Raising a 2-RDM bound without knowing the answer: 4 electrons in 6 orbitals of Zn(NH₃)H₂ with its Zn–H7 bond stretched to 2.65 Å

Zn(NH₃)H₂, trigonal planar at the metal, with its Zn–H7 bond stretched from 1.58 to 2.65 Å. Bond lengths in Å: Zn–N 2.03; Zn–H6 1.58. We keep 4 electrons in 6 localized RHF/def2-SVP orbitals, and freeze the other 38. Filled in the mean field: 1 = σ(Zn–H6), 2 = σ(Zn–H7). Empty: 3 = p(Zn), 4 = σ*(Zn–H7), 5 = σ*(Zn–N), 6 = σ*(Zn–H6).

H = Σ h_pq E_pq + ½ Σ (pq|rs)(E_pq E_rs − δ_qr E_ps), where E_pq = a_p†a_q + b_p†b_q, and a and b annihilate up and down electrons. Our bounds are for this finite model, defined by these rounded integrals, with h_pq = h_qp, (pq|rs) = (qp|rs) = (rs|pq) and all others zero. Repulsion integrals under 10 were replaced by their mean field. All energies are in millihartree.
h11 = −1285, h22 = −1029, h33 = −776, h44 = −738, h55 = −564, h66 = −737, h12 = −11, h14 = −39, h15 = 23, h16 = 78, h24 = 32, h25 = 24, h26 = −22, h45 = 58, h46 = −142, h56 = −14
(11|11) = 516, (11|22) = 172, (11|33) = 289, (11|44) = 234, (11|55) = 270, (11|66) = 465, (22|22) = 427, (22|33) = 212, (22|44) = 344, (22|55) = 204, (22|66) = 197, (33|33) = 352, (33|44) = 274, (33|55) = 300, (33|66) = 294, (44|44) = 354, (44|55) = 268, (44|66) = 251, (55|55) = 338, (55|66) = 277, (66|66) = 457
(13|13) = 26, (14|14) = 12, (15|15) = 20, (16|16) = 116, (23|23) = 11, (24|24) = 92, (26|26) = 18, (34|34) = 22, (35|35) = 26, (36|36) = 36, (45|45) = 25, (46|46) = 30, (56|56) = 29
(11|12) = −16, (11|16) = −113, (11|24) = 27, (11|25) = −12, (11|26) = 40, (11|45) = −18, (11|46) = −57, (11|56) = −16, (22|14) = 20, (22|15) = −11, (22|16) = 18, (22|24) = −86, (22|26) = −43, (22|45) = −15, (22|46) = 52, (22|56) = −22, (33|16) = 29, (33|24) = 46, (33|26) = 23, (44|14) = 14, (44|16) = 15, (44|24) = −19, (44|26) = −15, (44|46) = 27, (55|15) = 12, (55|16) = 23, (55|24) = 41, (55|26) = 18, (55|45) = 11, (55|56) = 19, (66|12) = −12, (66|14) = 14, (66|16) = −108, (66|24) = 22, (66|25) = −10, (66|26) = 36, (66|45) = −15, (66|46) = −48, (66|56) = −16
(12|16) = 15, (13|23) = 10, (13|36) = 29, (14|16) = −15, (14|56) = −12, (15|46) = −11, (15|56) = 20, (16|26) = −10, (16|46) = 32, (16|56) = 12, (23|34) = 13, (23|36) = 14, (24|26) = 33, (24|45) = 15, (24|46) = −18, (25|45) = 11, (26|46) = −12, (34|36) = 11, (35|36) = 11, (46|56) = −10

We want a good lower bound on the energy E of the lowest singlet, and will compare with a trial state only at the end. The variational 2-RDM (two-electron reduced density matrix) lower bound, or bootstrap, is a semidefinite program. Its unknowns are the one- and two-body moments (expectation values), and it minimizes ⟨H⟩ under conditions that the true state meets. The moments that it finds, the minimizer, need not be those of any state. They can be taken real, and averaged over spin rotations and the changes of orbitals' signs that leave H unchanged. We start with the sum rules ⟨N⟩ = 4, ⟨E_pq N⟩ = 4⟨E_pq⟩ and ⟨S²⟩ = 0, and with ⟨O†O⟩ ≥ 0 for every O that removes two electrons (the P condition), adds two (Q) or moves one (G). At each step we try further conditions, going on to larger ones, up to a limit, if none gains much. We shortlist them by their results, and from that list keep the cheapest that gains at least nine tenths as much as the best.

For orbital 1, say, α1 = a1†a1, β1 = b1†b1, α1′ = 1 − α1, n1 = E11, m1 = 2 − n1, S1 is its spin, and z1, s1 and d1 project on zero, single and double occupation. Numbers are computed in floating point unless they are called proved. Proved bounds are rounded outwards. Unproved energies and gains can be off by 1 in their last digit, as we round them so that they add up. Working uses the printed numbers, an expectation value given without working uses the unrounded moments, and a 0 may be a small number rounded.

Step 1. P, Q and G give −3033.840. We show a few of the moments, rounded, in units of 10⁻⁵.
moment | meaning | minimizer
m2 | holes in σ(Zn–H7) | 9767
n4 | electrons in σ*(Zn–H7) | 7521
n6 | electrons in σ*(Zn–H6) | 4273
m2n4 | holes in σ(Zn–H7) times electrons in σ*(Zn–H7) | 14656
m1n6 | holes in σ(Zn–H6) times electrons in σ*(Zn–H6) | 4818
m2n6 | holes in σ(Zn–H7) times electrons in σ*(Zn–H6) | 4714
S4·S6 | spin correlation of σ*(Zn–H7) and σ*(Zn–H6) | −974
S2·S6 | spin correlation of σ(Zn–H7) and σ*(Zn–H6) | −190
S2·S4 | spin correlation of σ(Zn–H7) and σ*(Zn–H7) | −186
E42² | a pair from σ(Zn–H7) to σ*(Zn–H7) | −33154
E61² | a pair from σ(Zn–H6) to σ*(Zn–H6) | −20431
E42E62 | electrons from σ(Zn–H7) to σ*(Zn–H7) and from σ(Zn–H7) to σ*(Zn–H6) | −15548

Erdahl's T1 condition is ⟨O†O + OO†⟩ ≥ 0 for any sum O of products of three annihilators. The three-body terms cancel. T2 is like T1, but for products of a creator followed by two annihilators. The negative eigenvalues of the whole T1 matrix, over spin orbitals, add up to −2361 in those units, with most weight on products of the orbitals 146 (15%), 126 (11%), 113 (10%) and 223 (9%). Those of T2 add up to −16243, led by 2†16 (7%), 6†13 (7%), 1†24 (4%) and 6†26 (4%).

To find the numbered tests, we scan thousands of simple inequalities at the minimizer, and pick a few that it breaks, favouring short ones with a large estimated gain.

(1) The spin of p(Zn) can't pair fully with σ(Zn–H7) and σ*(Zn–H7) at once. They have spin j ≤ 1, and its product with a spin ½ is at least −(j + 1)/2. So S3·(S2 + S4) ≥ −s3.
⟨s3 + S2·S3 + S3·S4⟩ = 24 + (−47) + (−15) = −38, which is impossible.

(2) W = S2·S3 − 2 S3·S6 vanishes unless p(Zn) has an unpaired electron. If only orbital 2 has one too, W ≥ −¾, and if only 6 has, W ≥ −½. If both have, W is −¼ in the quartet and ¼ ± ½√7 in the doublets. So, rounding down, W ≥ −(9/8) s3.
⟨(9/8) s3 + S2·S3 − 2 S3·S6⟩ = (9/8)(24) + (−47) − 2(33) = −86, which is impossible.

(3) An odd number of electrons in σ(Zn–H7) leaves a net spin. With Y = m2 − 1 and T = S2 + 2 S3, Y + 2Tz is odd, so its square is at least 1, and averaging over rotations gives 3Y² + 4T² ≥ 3.
⟨Y²⟩ = ⟨1 − m2 + 2 z2⟩ = 100000 − 9767 + 2(4481) = 99195
⟨T²⟩ = ⟨¾ s2 + 3 s3 + 4 S2·S3⟩ = ¾(806) + 3(24) + 4(−47) = 488.5
⟨3Y² + 4T² − 3⟩ = 3(99195) + 4(488.5) − 300000 = −461, which is impossible.

Braces limit O to some orbitals. Three sets in braces give the orbitals for each of O's three factors. Doublet or quartet limits O to that spin. We can ask that a few orbitals have a positive reduced density matrix, with only the electron numbers and spins that the other orbitals can complete. Its higher moments are new unknowns, shared with any other condition on those orbitals. The Brillouin conditions are ⟨[H, E_pq]⟩ = 0, which holds in any eigenstate.
A condition's cost is its number of Lagrange multipliers: one for an equation or inequality, and r(r + 1)/2 for each spin block with r rows, which makes 2034 for P, Q and G. Its least eigenvalue is that of its matrix at the current minimizer, in the moments' units, with a row for each distinct product of operators. Its gain is the rise in the bound when we add it and solve again. A density matrix has a row for each allowed state. Higher moments are chosen to make the least eigenvalue as large as possible, even where kept conditions share them.
To search for good orbitals for a type of condition, we estimate the gains of many choices, solve with up to three of the most promising, and list the best. Other candidates may just take the orbitals of a numbered test. In all we solve with 19 conditions, and list 12.
condition | cost | least eigenvalue | gain
(1) alone | 1 | – | 0.039
density matrix of {2,3} | 15 | −4.8 | 0.032
Brillouin conditions | 15 | – | 0.000
T2 on {1,2,4}†{1}{2} | 27 | −15 | 0.010
(3) for every choice of orbitals | 30 | – | 0.037
T2 on {2,3} | 39 | −19 | 0.032
density matrix of {1,2,6} | 91 | −19 | 0.366
density matrix of {2,3,6} | 91 | −5.0 | 0.055
density matrix of {2,3,4} | 91 | −2.9 | 0.044
T1 on {1,4}{2,6}{1,2,6} | 115 | −152 | 0.133
doublet T1 on {3}{1,2,4}{1,2,4,6} | 120 | −140 | 0.158
(2) for every choice of orbitals | 120 | – | 0.047
Nothing comes from the Brillouin conditions, since P, Q and G are the same in any orbitals, so that no rotation of the minimizer can lower its energy. We keep the density matrix of {1,2,6}, and the bound rises to −3033.474.

Step 2. From here on we mostly pick moments that have changed a lot, or that a test below depends on.
moment | meaning | last minimizer | minimizer
n3 | electrons in p(Zn) | 492 | 347
m1m2 | holes in σ(Zn–H6) times holes in σ(Zn–H7) | 1649 | 854
n3n6 | electrons in p(Zn) times electrons in σ*(Zn–H6) | 565 | 154
E61 | an electron from σ(Zn–H6) to σ*(Zn–H6) | 778 | 660
E32E63 | electrons from σ(Zn–H7) to p(Zn) and from p(Zn) to σ*(Zn–H6) | 15 | −39

The negative eigenvalues of T1 add up to −570, led by 126 (13%), 113 (12%), 224 (10%) and 116 (9%). Those of T2 add up to −5365, led by 4†24 (5%), 2†16 (5%), 6†26 (5%) and 1†24 (4%).

(4) This tests the amplitude for moving an electron from σ(Zn–H6) to σ*(Zn–H6) with the T2 operators u = b3†a3b6, v = b3†b1a3 and w = b3†b2a3, writing (u,v) for ⟨u†v + vu†⟩.
(u,u) = ⟨α3β3′β6 + α3′β3β6′⟩ = ⟨½ n3 − d3 − ⅔ S3·S6⟩ = ½(347) − 167 − ⅔(7) ≈ 1.8
(v,v) = ⟨β1α3β3′ + β1′α3′β3⟩ = ⟨½ n3 − d3 − ⅔ S1·S3⟩ = ½(347) − 167 − ⅔(−2) ≈ 7.8
(w,w) = ⟨β2α3β3′ + β2′α3′β3⟩ = ⟨½ n3 − d3 − ⅔ S2·S3⟩ = ½(347) − 167 − ⅔(−20) ≈ 19.8
(u,v) = ⟨−b6†b1α3 + b6†b1β3⟩ = ⟨−⅙ E61n3 − ⅓ E31E63⟩ = −⅙(−56) − ⅓(−2) = 10
(u,w) = ⟨−b6†b2α3 + b6†b2β3⟩ = ⟨−⅙ E62n3 − ⅓ E32E63⟩ = −⅙(42) − ⅓(−39) = 6
(v,w) = ⟨b2†b1α3 − b2†b1β3⟩ = ⟨⅙ E21n3 + ⅓ E31E23⟩ = ⅙(−123) + ⅓(51) = −3.5
For O = 3u − 2v − w, (O,O) = 9(1.8) + 4(7.8) + 19.8 − 12(10) − 6(6) + 4(−3.5) ≈ −103, which is impossible.

(5) W = S2·S3 − S3·S6 vanishes unless p(Zn) has an unpaired electron. If only orbital 2 has one too, W ≥ −¾, and if only 6 has, W ≥ −¼. If both have, W is 0 in the quartet and ±½√3 in the doublets. So, rounding down, W ≥ −⅞ s3.
⟨⅞ s3 + S2·S3 − S3·S6⟩ = ⅞(12) + (−20) − 7 = −16.5, which is impossible.

T2′ extends T2 by letting each of its two squares add its own single annihilators, on any of the same orbitals, to O.
We solve with 28 conditions, and list 12. From a long list like this one we also drop some at random, but never the best of all.
condition | cost | least eigenvalue | gain
(4) alone | 1 | – | 0.013
Brillouin conditions | 15 | – | 0.006
T2 on {2,3} | 39 | −7.4 | 0.006
density matrix of {2,3,6} | 91 | −1.3 | 0.015
density matrix of {1,2,3} | 91 | −5.5 | 0.032
doublet T1 on {3}{1,2,4}{1,2,4,6} | 120 | −23 | 0.005
doublet T1 on {2,6}{1,2,4}{1,4,6} | 171 | −28 | 0.037
T1 on {2,4}{1,2,5,6}{1,4,5,6} | 573 | −38 | 0.070
T2′ on {1,3,6} | 606 | −19 | 0.017
T1 on {1,2,3,4,6} | 875 | −55 | 0.102
quartet T2 on {1,2,4,5,6} | 1275 | −72 | 0.390
T1 on {4,6}{1,2,3,4,5}{1,2,3,5,6} | 1411 | −66 | 0.203
The last addition has raised the gain of the Brillouin conditions from 0.000 to 0.006. We keep quartet T2 on {1,2,4,5,6}, and the bound rises to −3033.084.

Step 3. The unit is now 10⁻⁴.
moment | meaning | last minimizer | minimizer
m2 | holes in σ(Zn–H7) | 955 | 937
m1m2 | holes in σ(Zn–H6) times holes in σ(Zn–H7) | 85 | 51
m1n4 | holes in σ(Zn–H6) times electrons in σ*(Zn–H7) | 46 | 30
E64² | a pair from σ*(Zn–H7) to σ*(Zn–H6) | 175 | 157
E42E62 | electrons from σ(Zn–H7) to σ*(Zn–H7) and from σ(Zn–H7) to σ*(Zn–H6) | −1552 | −1562

The negative eigenvalues of T1 add up to −7, led by 116 (31%), 223 (23%), 224 (10%) and 114 (7%). Those of T2 add up to −32, led by 3†16 (8%), 4†24 (7%), 3†33 (4%) and 4†23 (4%).

We solve with 18 conditions, and list 12.
condition | cost | least eigenvalue | gain
Brillouin conditions | 15 | – | 0.000
T2 on {1,2,3} | 423 | 0.05 | 0.000
density matrix of {1,2,4,6} | 507 | −0.07 | 0.031
density matrices of {1,2,3,6} and {1,2,4,6} | 1014 | −0.12 | 0.047
T1 on {4,6}{1,2,3,4,5}{1,2,3,5,6} | 1411 | −1.2 | 0.035
doublet T2 on {1,2,4,5,6}†{2,4}{1,2,4,6} | 1830 | −0.67 | 0.007
T2 on {1,2,4,6} | 2380 | −1.1 | 0.017
doublet T1 | 2485 | −1.5 | 0.055
all of T1 | 2695 | −1.5 | 0.055
quartet T2 | 4095 | −0.58 | 0.007
T2 on {2,3,4,6}†{1,3,6}{1,2,3,4,6} | 4236 | −0.94 | 0.004
doublet T2 on {1,2,3,4,5}†{1,2,3,4,6}{1,2,3,4,6} | 7875 | −1.1 | 0.021
We keep doublet T1, and the bound rises to −3033.029.

We stop here, as the conditions' gains have become small next to their total so far.

How much is still missing? The bound has risen by 0.811, while the sum of T2's negative eigenvalues, in units of 10⁻⁴, has gone from −1624 to −10. But that sum can't see what T2 itself misses, so a small one doesn't mean a small gap. To know, we need an upper bound.
A configuration lists the number of electrons in each orbital. The upper bound comes from a trial state, here the lowest singlet eigenvector, at −3032.975. Its main configurations, with their weights rounded down, are 220000 93.9%, 200200 2.8%, 200101 1.2%, 020002 1.0%, 210100 0.24%, 200002 0.16%. So the gap was 0.865 and is now 0.054, with 94% of it closed.

These three additions cost 3851. Leaving out each addition in turn would lose 0.006, 0.103 and 0.055. For comparison, P, Q and G would leave 0.163 with all of T1 at a cost of 2695, or 0.008 with all of T2′ at a cost of 30201.

For the conditions that we kept, the Lagrange multipliers write H as a constant plus terms with nonnegative expectation values (a sum-of-squares certificate, too long to print). Rounding them and the trial state, checking in exact arithmetic and rounding the result outwards proves −3033.030 ≤ E ≤ −3032.974.
Evaluating the certificate in the trial state shows where the remaining gap is, rounded so as to add up: 0.016 in P, 0.011 in G, 0.001 in the density matrix of {1,2,6}, 0.016 in quartet T2 on {1,2,4,5,6} and 0.010 in doublet T1. The other condition has under 0.001.